Is there a gap in a qubit chain with the moves 1000 ↔ 1111 and 1001 ↔ 1010?

Each site of an infinite chain has the states |0⟩, |1⟩, and H = Σhᵢ, where hᵢ acts on 4 consecutive sites as P₁ + P₂ + P₃, with orthogonal projectors on
P₁: 2|1000⟩ − |1111⟩
P₂: |1001⟩ − |1010⟩
P₃: |0011⟩
Bound Δ, the infimum of the positive spectrum over all finite defects and domain walls between zero-energy states.

All bounds are rounded outwards (lower ones down, upper ones up). The percentage width comes from the printed bounds, as does the percentage after “at least”, which is rounded down.

Up to period 3, the repeating patterns on which no term acts are 0 and 011.

Upper bounds. H maps a finite defect in such patterns only to other shapes and positions of it, and any positive level among these is at least Δ. A search of hundreds of defects for low levels gave these examples:
- …000 110 101101… and …000 11001 110110… form a closed class, which stays in place. On it 2H = [[3,−1], [−1,5]]. Here the lowest level is (4 − √2)/2 ≤ 1.293.
- …000 110110… cannot move. On it H = 1.
- …000 10 101101… and …000 1001 110110… form a closed class, which stays in place. On it 2H = [[1,−1], [−1,3]]. Here the lowest level is (2 − √2)/2 ≤ 0.2929.
- …011011 1 110110… reaches more than 1000 shapes. Keeping 3, 10, 40, 200, 1000 of them, always adding the narrowest neighbour (widths up to 3, 6, 8, 10, 12), and minimizing ⟨H²⟩/⟨H⟩, which ignores zero modes, gives Δ ≤ 0.304, 0.1249, 0.1187, 0.1176, 0.1176.

On 5 sites, h₁+h₂ splits the strings on which it acts into connected classes:
00011 (and 2 more with this spectrum): 1
01000 01111 (and 4 more with this spectrum): [[4,−2], [−2,1]]/5, eigenvalues 0, 1
10001 11000 11111: [[4,0,−2], [0,4,−2], [−2,−2,2]]/5, eigenvalues 0, 4/5, 6/5
10011 10101: [[3,−1], [−1,1]]/2, characteristic polynomial 2x² − 4x + 1, eigenvalues (2 − √2)/2, (2 + √2)/2

On 7 sites, h₁+h₂+h₃+h₄ has these lowest classes:
0100011 0110001 0111000 0111111 (and 1 more with this spectrum): [[9,0,0,−2], [0,4,0,−2], [0,0,4,−2], [−2,−2,−2,3]]/5, characteristic polynomial (5x − 4)(25x³ − 80x² + 63x − 4), eigenvalues 0.0695, 4/5, 1.18, 1.95
0100101 0100110 0101001 0101010 (and 1 more with this spectrum): [[1,0,−1,0], [0,3,0,−1], [−1,0,2,−1], [0,−1,−1,2]]/2, characteristic polynomial 8x⁴ − 32x³ + 40x² − 16x + 1, eigenvalues 0.0761, 0.617, 1.38, 1.92
1001000 1001111 1010000 1010111 1011110: [[13,−4,−5,0,0], [−4,17,0,−5,0], [−5,0,13,0,−4], [0,−5,0,5,0], [0,0,−4,0,2]]/10, characteristic polynomial 25x⁵ − 125x⁴ + 210x³ − 135x² + 28x − 1, eigenvalues 0.0447, 0.296, 0.844, 1.66, …
1001001 1001010 1001100 1010001 1010010 1010100 1011000 1011111: [[10,−5,0,−5,0,0,0,0], [−5,10,0,0,−5,0,0,0], [0,0,15,0,0,−5,0,0], [−5,0,0,13,0,0,0,−4], [0,−5,0,0,10,−5,0,0], [0,0,−5,0,−5,10,0,0], [0,0,0,0,0,0,8,−4], [0,0,0,−4,0,0,−4,4]]/10, characteristic polynomial 800x⁸ − 6400x⁷ + 20848x⁶ − 35488x⁵ + 33618x⁴ − 17352x³ + 4365x² − 394x + 4, eigenvalues 0.0116, 0.158, 0.504, 0.914, …

Lower bounds. Let εₘ be the least nonzero level of m consecutive terms with open ends. Terms more than 3 apart commute, so their products are ≥ 0, and ‖h‖ ≤ 1. Squaring the block and adding its translates, as Knabe did, then gives Δ ≥ (mεₘ − 3²)/(m − 3), which no length below makes positive. More flexibly, a semidefinite program makes Σᵢⱼhᵢhⱼ/(m − |i − j|) − γΣhᵢ/m + Y⊗1 − 1⊗Y ≥ 0 on the block, where Y acts on the excited states of m − 1 terms, within each class of strings that they connect. Over all translates Y cancels and only distant products are missing, so H² ≥ γH and Δ ≥ γ.
m | largest matrix | εₘ ≥ | in the class of | unknowns in Y | γ | seconds
4 | 8 | 0.0115 | 1001001 | 55 | fails (≈ −0.85) | 0.09
5 | 13 | 0.0115 | 01001001 | 196 | fails (≈ −0.72) | 0.2
6 | 28 | 0.0115 | 001001001 | 638 | fails (≈ −0.43) | 0.4
7 | 50 | 0.0115 | 0001001001 | 2162 | 0.0914 | 5
8 | 100 | 0.0115 | 00001001001 | 7557 | 0.1161 | 103
9 | 190 | 0.0115 | 000001001001 | – | not run | 0.4

What mattered at m = 7. Each version of that inequality is limited by a worst block state (uncertified), whose products at distance 0, 1, … add up to about the best γ, in units of its energy. With Y = 0 it has 1, 30, 20, ≈0, 29, 20, ≈0% of its energy on successive terms (averaged over degenerate states), whereas Y forces equal shares.
version | % of its energy in the leading parts of h | products by distance | γ
Y = 0 | P₁: 51, P₃: 49 | 1.000, −0.034, ≈0, −1.548, ≈0, ≈0, ≈0 | none
no products beyond distance 3 | P₁: 49, P₃: 35, P₂: 16 | 1.000, −0.004, −0.469, −0.774 | none
full | P₁: 43, P₂: 37, P₃: 20 | 1.0000, −0.0085, −0.4436, −0.5231, 0.0336, 0.0228, 0.0103 | 0.0914

So 0.1161 ≤ Δ ≤ 0.1176, a width of 1.3% of the upper bound. The level ε₉ ≤ 0.0116, with ≈0, ≈0, ≈0, ≈0, ≈0, 50, 11, 24, 15% of its energy on successive terms (averaged over its degenerate states), lies at least 90% below Δ: the ends put it inside the bulk gap.